How much frustration a ferromagnet on the line graph of the quartz net survives, J = (−1, J₂, −1)

Spins 1/2 sit on the infinite line graph of the quartz net (a site on each of its bonds, with two sites joined if those bonds meet). Its 3D cell has six sites (A1 to A6), and A6(1,0,1) is A6 shifted by (1,0,1) cells. Each cell's 18 bonds form three symmetry classes:
class 1, J₁ = −1: A1–A5, A1–A6(1,0,1), A2–A3, A2–A4, A3–A4(0,0,−1), A5–A6(1,0,0) (making chains)
class 2, J₂ > 0: A1–A4, A1–A4(1,1,0), A2–A5, A2–A5(−1,0,0), A3–A6, A3–A6(0,−1,0) (making chains)
class 3, J₃ = −1: A1–A2, A1–A3(1,1,1), A2–A6, A3–A5(−1,0,0), A4–A5, A4–A6(0,−1,1) (making chains)
H = Σ J Sᵢ·Sⱼ counts each bond once, with ħ = 1. Bound J₂*, the largest J₂ at which the fully polarized state is a ground state.

Bounds are rounded outwards (lower ones down, upper ones up), and a tiny safety margin can shift even round values. Gaps and percentages come from the printed bounds.

Let p₁, p₂, p₃ average the singlet projector Π = 1/4 − S·S by class. A cell's energy exceeds the polarized state's by 6p₁ − 6J₂p₂ + 6p₃. Three spins obey aΠ₁₂ + bΠ₂₃ ≥ Π₁₃/(1/a + 1/b) for a, b > 0, like conductances in series. The path A1–A5–A4 spans a class-2 bond. Sharing each ferromagnetic coupling among that path's symmetry copies gives 1 to its one class-1 bond and 1 to its one class-3 bond. So J₂* ≥ 1/(1 + 1) = 1/2.

To test magnons of long wavelength, tilt the spins by small angles proportional to u = 0, 0, 0, 0, 0, 0 on A1, A2, A3, A4, A5, A6, growing by 0, 1 and 0 per cell along the axes. A bond's Π is then proportional to (Δu)², and by class Σ(Δu)² is 0, 2 × 1² = 2 and 2 × 1² = 2. So J₂* ≤ 2/2 = 1.

Each of these optimized states lies below the polarized one for J₂ over its entry, by interval arithmetic.
state | J₂* ≤
two magnons over 3000 nearby relative positions, with Bloch phases (0°, 0°, 0°) per cell | 0.795
three magnons over 9000 nearby relative positions, with Bloch phases (0°, 0°, 180°) per cell | 0.769
four magnons over 12000 nearby relative positions, with Bloch phases (0°, 0°, 0°) per cell | 0.772

Spread the coefficients of 6p₁ − 6J₂p₂ + 6p₃ over a cluster to make an operator W, perhaps with added terms whose weights cancel over equivalent places. If W ≥ 0, then summing its symmetry copies shows that no state lies below the polarized one, so J₂* ≥ J₂. Here are six of 50 clusters tried with tuned weights, each the best trade-off of bound and simplicity in its size range, except IV, picked as a weaker contrast:
I, a tetrahedron: A1, A2, A4, A5
II, a triangle with five of its ten neighbours: A1, A2, A4, A5, A3(0,0,1), A1(−1,−1,0), A6(0,−1,1), A3
III, a class-1 bond with its eight neighbours: A1, A5, A6(1,0,0), A6(1,0,1), A2(1,0,0), A4(1,1,0), A3(1,0,0), A3(1,1,1), A2, A4
IV, a hexagon with four of its twelve neighbours: A1, A4, A3(0,0,1), A2(0,0,1), A5(0,0,1), A6(1,0,1), A2, A5, A1(0,0,1), A4(0,0,1)
V, a tetrahedron with nine of its twelve neighbours: A1, A2, A4, A5, A3, A5(−1,0,0), A6, A6(1,0,0), A2(1,0,0), A3(1,0,0), A3(0,0,1), A1(−1,−1,0), A6(0,−1,1)
VI, a tetrahedron with ten of its twelve neighbours: A1, A2, A4, A5, A3, A5(−1,0,0), A6, A6(1,0,0), A2(1,0,0), A3(1,0,0), A3(0,0,1), A1(−1,−1,0), A6(0,−1,1), A6(1,0,1)
The table has the best J₂ at which a search by Newton's method certified each, to 0.001, with the number of free weights in brackets.
cluster | sites | equal weights | tuned weights | added pair terms | added four-site terms | gap relative to 0.769 | seconds
I | 4 | 0.499 | none free | none free | none free | 35% | <0.1
II | 8 | 0.502 | 0.574 (10) | 0.576 (16) | 0.583 (82) | 24% | 1
III | 10 | 0.553 | 0.586 (7) | 0.587 (10) | 0.593 (58) | 23% | 8
IV | 10 | 0.367 | 0.499 (2) | 0.499 (3) | none free | 35% | 0.8
V | 13 | 0.551 | 0.596 (21) | 0.597 (51)* | not run | 22% | 85
VI | 14 | 0.521 | 0.596 (22) | 0.597 (64) | not run | 22% | 100
A * after a bound marks a search that stopped early.

At J₂ = 0.58, number the sites of III from 1 to 10 and share out these weights evenly:
Π, class 1, total 6: 1.9 over 1–2; 2.1 over 1–4, 2–3; 0.8 over 5–7, 6–8; 1.2 over 9–10
Π, class 2, total −3.48: −1.08 over 1–6, 2–5; −1.8 over 1–10, 2–9; −0.6 over 3–7, 4–8
Π, class 3, total 6: 2.1 over 1–8, 2–7; 3.1 over 1–9, 2–10; 0.8 over 3–5, 4–6
Interval Cholesky factorization proves W ≥ 0.016 outside the polarized multiplet, where it vanishes, so J₂* ≥ 0.58. The table's 0.586 comes from a separate certificate at that J₂, with the weights tuned to seven decimals.

The best lower bound is the table's entry for V with added pair terms, whose certificate isn't printed. So 0.597 ≤ J₂* ≤ 0.769. Cluster V closes 36% of the distance from 0.5 to 0.769. The softest single magnon found would put the threshold at 1.000, which the state of three magnons proves too high by at least 0.231.